The one-dimensional exponential model of [H–He–H–H]⁺

Four electrons on a continuous line repel by w(r) = exp(−r/2), in atomic units. Fixed nuclei of charges 1, 2, 1 and 1 at x = −3.25, −1.25, 1.75 and 3.25 attract each with v(x) = −exp(−|x + 3.25|/2) − 2 exp(−|x + 1.25|/2) − exp(−|x − 1.75|/2) − exp(−|x − 3.25|/2). E is the lowest singlet, and E′ the lowest triplet. Nuclear repulsion is not included.

Bounds, including those on v, orbital energies and Onsager's cost, are rounded outwards (lower ones down, upper ones up). Gaps and the percentage recovered come from the printed numbers.

Cutting the line at ±12 with Neumann conditions can only lower E, and v ≥ −0.024 outside. With one, two, three or four electrons out there, their repulsion dropped and the rest bounded as below, the energy is at least −4.729 − 0.024 = −4.753, −3.586 − 2 × 0.024 = −3.634, −2.068 − 3 × 0.024 = −2.140 or −4 × 0.024 = −0.096. So a lower bound for |x| < 12 holds on the whole line, up to −4.753.

At the nuclei, v(−3.25) = −1 − 2 exp(−1) − exp(−2.5) − exp(−3.25) = −1.857, v(−1.25) = −exp(−1) − 2 − exp(−1.5) − exp(−2.25) = −2.696, v(1.75) = −exp(−2.5) − 2 exp(−1.5) − 1 − exp(−0.75) = −2.001 and v(3.25) = −exp(−3.25) − 2 exp(−2.25) − exp(−0.75) − 1 = −1.722. Inside the cuts, orbitals 1 to 6 have energies of at least −2.068, −1.642, −1.348, −1.014, −0.659, −0.386. Dropping w gives E ≥ −2 × 2.068 − 2 × 1.642 = −7.420.

Onsager: w is positive definite, so the four electrons with countercharges 0.7, 1.3, 0.9 and 0.6 at −3.25, −1.25, 1.75 and 3.25 have energy ≥ 0, self-terms included. In place of their repulsion, v becomes −0.3 exp(−|x + 3.25|/2) − 0.7 exp(−|x + 1.25|/2) − 0.1 exp(−|x − 1.75|/2) − 0.4 exp(−|x − 3.25|/2), at a cost of ½(4 + 0.7² + 1.3² + 0.9² + 0.6²)w(0) + 0.54w(1.5) + 0.91w(2) + 1.17w(3) + 0.78w(4.5) + 0.63w(5) + 0.42w(6.5) ≤ 4.677. The new levels inside the cuts give E ≥ −2 × 0.582 − 2 × 0.359 − 4.677 = −6.559, recovering 43% of w's effect (about 2.00).

A preliminary trial state gives E ≤ −5.41. Bazley's inequality w ≥ P[P(w + c)⁻¹P]⁻¹P − c holds for any projection P and shift c > 0. If P keeps the orbital products with energy under the cutoff −5.41 + 6c, all others stay at or above −5.41, and a finite matrix gives the bound. Projected singly, the pairs in the orbitals (1,1,2,2), even or odd under exchange, would trade means for harmonic means:
pair | number | ⟨w⟩ | 1/⟨1/(w + 0.02)⟩ − 0.02
(1,1) even | 1 | 0.630 | 0.525
(1,2) odd | 3 | 0.327 − 0.064 ≈ 0.263 | 0.190
(1,2) even | 1 | 0.327 + 0.064 ≈ 0.391 | 0.243
(2,2) even | 1 | 0.489 | 0.264
First order is about −7.420 + 0.630 + 3 × 0.263 + 0.391 + 0.489 ≈ −5.121. The cutoff −5.29 keeps 49 singlets and gives −5.445. The best trial state's main configurations in the first eight orbitals have these uncertified weights.
orbitals | energy | in that matrix's lowest state | in the best trial state
(1,1,2,2) | −2 × 2.068 − 2 × 1.642 = −7.420 | 0.6518 | 0.6455
(1,1,2,4) | −2 × 2.068 − 1.642 − 1.014 = −6.792 | 0.1426 | 0.1453
(1,2,2,3) | −2.068 − 2 × 1.642 − 1.348 = −6.700 | 0.1023 | 0.1006
(1,1,2,3) | −2 × 2.068 − 1.642 − 1.348 = −7.126 | 0.0552 | 0.0491
(1,2,3,3) | −2.068 − 1.642 − 2 × 1.348 = −6.406 | 0.0084 | 0.0085
(1,1,2,6) | −2 × 2.068 − 1.642 − 0.386 = −6.164 | 0.0065 | 0.0077
(1,2,3,4) | −2.068 − 1.642 − 1.348 − 1.014 = −6.072 | 0.0060 | 0.0067
all others | – | 0.0272 | 0.0366

Rayleigh–Ritz with walls at ±12 gives upper bounds, and gaps are relative to w's effect, 2.00.
c | cutoff | Neumann states | lower | upper | gap | time
0.02 | −5.29 | 49 | −5.445 | −5.411 | 1.7% | 70 ms
0.15 | −4.51 | 140 | −5.427 | −5.414 | 0.65% | 0.12 s
0.3 | −3.61 | 389 | −5.4214 | −5.4152 | 0.31% | 0.24 s
0.5 | −2.41 | 1150 | −5.4189 | −5.4157 | 0.16% | 1.1 s
At the fixed cutoff −3.61, c = 0.015 gives −5.4261, c = 0.15 gives −5.4229, c = 0.3 gives −5.4214 and c = 0.33 gives only the omitted states' −3.61 − 6 × 0.33 = −5.59. Altogether −5.4189 ≤ E ≤ −5.4157.

The same method encloses the other state.
state | bound without w (inside the cuts) | main orbitals and weight | lower | upper | minus E
lowest triplet | −7.126 | (1,1,2,3), 69% | −5.2407 | −5.2348 | [0.1750, 0.1841]

Moving the four nuclei gives:
spacings | nuclear repulsion | that plus E | E′ − E
1, 2, 0.5 | 3.6975 | [−3.1249, −3.1200] | [0.3789, 0.3921]
1.5, 2.5, 1 | 2.6892 | [−3.3790, −3.3714] | [0.2713, 0.2856]
2, 3, 1.5 | 1.98604 | [−3.4329, −3.4296] | [0.1750, 0.1841]
2.5, 3.5, 2 | 1.4844 | [−3.4118, −3.4066] | [0.0995, 0.1136]
3.5, 4.5, 3 | 0.8509 | [−3.3088, −3.3012] | [0.0118, 0.0288]
So along this path the total has a local minimum between (1.5, 2.5, 1) and (2.5, 3.5, 2).